Ground-state energy of soft matter on a line with the flat-topped repulsion exp(−(r/4.95)⁵)

Identical classical particles lie on a line at mean density 1, with the pair energy v(r) = exp(−(r/4.95)⁵). They may coincide. Bound e₀, the infimum of the energy per particle e over all periodic configurations, with any cell and any number of particles in it.

Bounds are rounded outwards (lower ones down, upper ones up). Unless stated otherwise, gaps come from the printed bounds.

Poisson summation gives, for any smooth and rapidly falling radial h,
e = [ĥ(0) − h(0)]/2 + ½ Σ n (v − h)(r) + ½ Σ m ĥ(k),
where n is the mean number of partners at distance r, m ≥ 0 is the Bragg intensity at |k| > 0 (1 for each reciprocal vector of a lattice), and transforms use exp(−2πik·x). The first term is Cohn and Kumar's bound if h ≤ v and ĥ ≥ 0. Numerically v̂(0) = 9.090, and v̂ dips to −1.2 at k = 0.15, so h = v isn't allowed. The evenly spaced crystal has its first Bragg shell at 1.000, and putting that at the dip would take (1.000/0.15) = 6.7 particles per site.

The best trial crystal from a wider scan, and four of its rivals, with each pair on a site costing v(0) = 1. Both v and e use the unrounded r, and e covers all shells, with the tail bounded.
crystal | per site | first three r (n) on other sites | v(r) | e, at most
evenly spaced | 6 | 6 (12), 12 (12), 18 (12) | 0.0731, <10⁻¹², <10⁻¹² | 2.9384
evenly spaced | 7 | 7 (14), 14 (14), 21 (14) | 0.00350, <10⁻¹², <10⁻¹² | 3.025
evenly spaced | 8 | 8 (16), 16 (16), 24 (16) | 1.63×10⁻⁵, <10⁻¹², <10⁻¹² | 3.501
evenly spaced | 5 | 5 (10), 10 (10), 15 (10) | 0.349, <10⁻¹², <10⁻¹² | 3.748
evenly spaced | 3 | 3 (6), 6 (6), 9 (6) | 0.921, 0.0731, 2.3×10⁻⁹ | 3.99
Thick alternating slabs of two crystals do better: evenly spaced with 7 per site (volume 0.92 per particle, e ≤ 3.16840) and evenly spaced with 6 per site (volume 1.05 per particle, e ≤ 2.71274). The lever rule gives them 5/13 and 8/13 of the particles, so e₀ ≤ 2.8880.

A certificate of degree 3. With x = 0.025πr² and y = πk²/0.025, the transform takes x, x², x³ times e⁻ˣ to 0.5 − y, 0.75 − 3y + y², 1.875 − 11.25y + 7.5y² − y³ times 0.025^(−1/2) e⁻ʸ. So
h = (0.9999 + 0.1467x + 0.2154x² − 0.09101x³) e⁻ˣ has
ĥ = 0.025^(−1/2) (1.06415625 + 0.2309625y − 0.467175y² + 0.09101y³) e⁻ʸ.
Interval arithmetic proves h ≤ v and ĥ ≥ 0. It's nearly tight at r = 0 (v = 1.000, h = 0.9999), r = 6.36 (v = 0.03015, h = 0.03011) and k = 0.16 (ĥ = 0.00059). With ĥ(0) = 6.7303 it gives e₀ ≥ 2.865.

Higher degrees, verified in the same way, with the best of five widths. Gaps are relative to the correlation energy, 1.657, by which the upper bound undercuts the 4.545 of uncorrelated particles. The shells (uncertified) are the first with a weight over 0.001 in the relaxed optimum, the cheapest n, m ≥ 0 that obey Poisson's formula to that degree. No configuration need have them.
degree | x/πr² | r (n) | k (m) | lower bound | gap | seconds (for that width)
3 | 0.025 | 0 (5.35), 6.364 (12.8) | 0.158 (2.02) | 2.8659 | 1.3% | 0.1
7 | 0.025 | 0 (5.36), 6.358 (12.7), 12.714 (12.7) | 0.157 (2), 0.315 (2) | 2.8717 | 0.98% | 0.1
15 | 0.012 | 0 (5.36), 6.358 (12.7), 12.715 (12.7) | 0.157 (2), 0.315 (2) | 2.8717 | 0.98% | 0.3
Degrees 27 and 41 gave no better verified bound. So 2.8717 ≤ e₀ ≤ 2.8880.

The gap, from unrounded values, shell by shell in the best trial state (within a slab, m is multiplied by its density):
crystal, per site | shell | n or m | share of gap
evenly spaced, 7 | r = 0 | 6 | under 0.1%
evenly spaced, 7 | r = 6.44 | 14 | 4.2%
evenly spaced, 7 | k = 0.155 | 2.17 | 0.4%
evenly spaced, 7 | k = 0.311 | 2.17 | 0.1%
evenly spaced, 6 | r = 0 | 5 | under 0.1%
evenly spaced, 6 | r = 6.3 | 12 | 3.2%
evenly spaced, 6 | k = 0.159 | 1.9 | 0.1%
evenly spaced, 6 | k = 0.317 | 1.9 | under 0.1%
The density difference between the slabs, which is intensity near k = 0, supplies 86.0%. Farther shells supply 6.0%.

The last h also proves e₀ ≥ 3.3717ρ − 0.5 at every density ρ. If no two particles are closer than r₀, h ≤ v is only needed beyond it, and degree 41 gives e ≥ 2.8728 for r₀ = 0.05, e ≥ 2.8760 for r₀ = 0.1 and e ≥ 2.8887 for r₀ = 0.2. So no configuration that keeps all particles 0.2 apart can reach e₀.